A quantum dot of 22 unit cubes in four layers

Layer 1:
· · · · · · ·
· A · · · · ·
· · · · · · ·
· · · · · · ·

Layer 2:
· · · · · · ·
· B · · · · ·
C D E · · · ·
· · F · · · ·

Layer 3:
· G · · H · ·
· I J K L · ·
M N O P Q R S
· · T · · · ·

Layer 4:
· · · · · · ·
· · · U · · ·
· · V · · · ·
· · · · · · ·

Layers are stacked along z, with x to the right and y up the page. Bound the lowest eigenvalue λ of the continuum −∇² in the union of A to V, with ψ = 0 on its surface. Then bound the probabilities of some well-occupied cubes.

Bounds, including those on probabilities, are rounded outwards (lower ones down, upper ones up). Gaps and the probabilities' ranges come from the printed bounds.

Enlarging the dot lowers λ, so the enclosing 7×4×4 box gives λ ≥ π²(1/49 + 1/16 + 1/16) ≥ 1.435. The ball of the same volume 22, with a radius just under 1.7383, lies lower too (Faber–Krahn), so λ ≥ π²/1.7383² ≥ 3.266. Along a wall-to-wall chord of length ℓ, the kinetic energy is at least π²/ℓ² per unit probability. Summed over the axis-parallel chords through a point, 1/ℓ² is 1/49 + 1/9 + 1/9 = 107/441 in O; 1/16 + 1/9 + 1/9 = 41/144 in I; 1/49 + 1/9 + 1/4 = 673/1764 in N; 1/9 + 1/9 + 1/4 = 17/36 in E; 1/16 + 1/4 + 1/4 = 9/16 in K; 1/9 + 1/4 + 1/4 = 11/18 in D; and no less in A, B, C, F, G, H, J, L, M, P, Q, R, S, T, U and V. So λ ≥ 107π²/441 ≥ 2.394.

A plane section, which costs at least its own lowest level (certified separately), can replace two of the chords. Each cube then pays for its section and for the chord normal to it.

normal | sections and their lower bounds | a cheapest cube | λ ≥
x | EFJOTV 4.31; ABDGIN 4.47; KPU 9.58; HLQ 10.96; CM 12.33; R, S 19.73 | O: 4.31 + π²/49 | 4.51
y | CDEMNOPQRSV 3.35; ABIJKLU 7.99; FT 12.33; G, H 19.73 | N: 3.35 + π²/9 | 4.44
z | GHIJKLMNOPQRST 2.77; BCDEF 7.68; A, U, V 19.73 | I: 2.77 + π²/9 | 3.86

The inscribed 4×2×1 box IJKLNOPQ gives λ ≤ 21π²/16 ≤ 12.96. A better trial state mixes the normalized ground states of four boxes, each extended by zero: u₁ on IJKLNOPQ (4×2×1, level 12.96), u₂ on CDEMNO (3×1×2, level 13.44), u₃ on BDIN (1×2×2, level 14.81) and u₄ on EFOT (1×2×2, level 14.81). Where they overlap, (∫uᵢuⱼ, ∫∇uᵢ·∇uⱼ) is (0.159, 0.742) for u₁u₂; (0.144, 0.800) for u₁u₃; (0.110, 0.0684) for u₁u₄; (0.429, 2.60) for u₂u₃; (0.214, 1.30) for u₂u₄. These are rounded to the safe side, and ψ = 9u₁ + 10u₂ + 7u₃ + 5u₄ has ∫ψ² ≥ 393.124 and ∫|∇ψ|² ≤ 4224.216, so λ ≤ 10.75.

Hersch's method gives each shared face its own number p, and adds p∫ψ² over that face to the energy on one side and −p∫ψ² on the other, which changes nothing in total. Each cube then separates into intervals with these Robin coefficients at their ends (∞ at walls), and λ is at least the lowest cube's level. The table gives each interval's two coefficients and its ground state, with rounded constants and coordinates measured within the cube, and adds up the exact levels, each rounded down.

cube | x ends: ground state | y | z | level ≥
A | (∞, ∞): sin(πx) | (∞, ∞): sin(πy) | (∞, −3.5): sinh(3.49z) | 9.86 + 9.86 − 12.21 = 7.51
B | (∞, ∞): sin(πx) | (−1.4, ∞): sinh(1.14(1−y)) | (3.5, −1.1): sinh(0.908z + 0.27) | 9.86 − 1.31 − 0.83 = 7.72
C | (∞, −2.2): sinh(2.14x) | (∞, ∞): sin(πy) | (∞, 0): sin(πz/2) | −4.58 + 9.86 + 2.46 = 7.74
D | (2.2, 0.1): sin(1.17x + 0.49) | (∞, 1.4): sin(2.15y) | (∞, −0.4): sin(1.26z) | 1.36 + 4.61 + 1.59 = 7.56
E | (−0.1, ∞): sin(1.50(1−x)) | (2, ∞): sin(2.29(1−y)) | (∞, −1): z | 2.26 + 5.23 = 7.49
F | (∞, ∞): sin(πx) | (∞, −2): sinh(1.92y) | (∞, −0.4): sin(1.26z) | 9.86 − 3.67 + 1.59 = 7.78
G | (∞, ∞): sin(πx) | (−3.5, ∞): sinh(3.49(1−y)) | (∞, ∞): sin(πz) | 9.86 − 12.21 + 9.86 = 7.51
H | (∞, ∞): sin(πx) | (−3.5, ∞): sinh(3.49(1−y)) | (∞, ∞): sin(πz) | 9.86 − 12.21 + 9.86 = 7.51
I | (∞, 0.9): sin(1.99x) | (−1, 3.5): sinh(0.745(1−y) + 0.22) | (1.1, ∞): sin(2.06(1−z)) | 3.97 − 0.56 + 4.24 = 7.65
J | (−0.9, 0.6): cosh(0.963(1−x) + 0.73) | (−1.4, ∞): sinh(1.14(1−y)) | (∞, ∞): sin(πz) | −0.93 − 1.31 + 9.86 = 7.62
K | (−0.6, 2.2): sin(0.426(1−x) + 0.19) | (−0.6, ∞): sin(1.05(1−y)) | (∞, 3.5): sin(2.52z) | 0.18 + 1.10 + 6.34 = 7.62
L | (−2.2, ∞): sinh(2.14(1−x)) | (0.6, 3.5): sin(1.53(1−y) + 0.41) | (∞, ∞): sin(πz) | −4.58 + 2.34 + 9.86 = 7.62
M | (∞, −2.2): sinh(2.14x) | (∞, ∞): sin(πy) | (0, ∞): cos(πz/2) | −4.58 + 9.86 + 2.46 = 7.74
N | (2.2, −0.6): sin(0.426x + 0.19) | (∞, 1): sin(2.03y) | (0.4, ∞): sin(1.79(1−z)) | 0.18 + 4.11 + 3.20 = 7.49
O | (0.6, 2.4): sin(1.43(1−x) + 0.54) | (2.4, 1.4): cos(1.66y − 0.96) | (1, 3.5): sin(1.67(1−z) + 0.44) | 2.04 + 2.76 + 2.77 = 7.57
P | (−2.4, 1.8): cosh(2.41(1−x) + 0.97) | (∞, 0.6): sin(1.88y) | (∞, ∞): sin(πz) | −5.79 + 3.53 + 9.86 = 7.60
Q | (−1.8, 3.4): sinh(1.77(1−x) + 0.58) | (∞, −0.6): sin(1.05y) | (∞, ∞): sin(πz) | −3.13 + 1.10 + 9.86 = 7.83
R | (−3.4, 3.5): sinh(3.40(1−x) + 2.1) | (∞, ∞): sin(πy) | (∞, ∞): sin(πz) | −11.56 + 9.86 + 9.86 = 8.16
S | (−3.5, ∞): sinh(3.49(1−x)) | (∞, ∞): sin(πy) | (∞, ∞): sin(πz) | −12.21 + 9.86 + 9.86 = 7.51
T | (∞, ∞): sin(πx) | (∞, −2.4): sinh(2.36y) | (0.4, ∞): sin(1.79(1−z)) | 9.86 − 5.56 + 3.20 = 7.50
U | (∞, ∞): sin(πx) | (∞, ∞): sin(πy) | (−3.5, ∞): sinh(3.49(1−z)) | 9.86 + 9.86 − 12.21 = 7.51
V | (∞, ∞): sin(πx) | (∞, ∞): sin(πy) | (−3.5, ∞): sinh(3.49(1−z)) | 9.86 + 9.86 − 12.21 = 7.51

Hence λ ≥ 7.49, set by E and N, which beats the planes' 4.51. Subdividing tightens this. Each row below uses the optimal p on its grid for the lower bound, and Rayleigh–Ritz with piecewise triquadratic functions for the upper one. Graded parts grow as 1:3:5 from both ends.

parts per side | numbers p | functions | lower | upper | gap/upper | time
1 | 28 | 57 | 7.59 | 9.14 | 17% | 10 ms
2 equal | 376 | 867 | 7.93 | 8.92 | 11% | 50 ms
4 equal | 3616 | 8967 | 8.32 | 8.82 | 5.7% | 0.6 s
4 graded | 3616 | 8967 | 8.45 | 8.78 | 3.8% | 0.6 s
6 graded | 12888 | 32747 | 8.59 | 8.76 | 1.9% | 6.8 s

Add a potential ±v where the ground state has probability P. As a trial state it gives λ(±v) ≤ λ ± vP, so with λ ≤ 8.76, Hersch's lower bounds on λ(+v) and λ(−v) confine P.

place | v | λ(+v) ≥ | λ(−v) ≥ | proved range of P | best trial state
O | 5 | 9.38 | 6.24 | 12.4% to 50.4% | 29.2%
N | 5 | 9.19 | 6.97 | 8.6% to 35.8% | 22.0%
D | 5 | 8.88 | 7.35 | 2.4% to 28.2% | 13.4%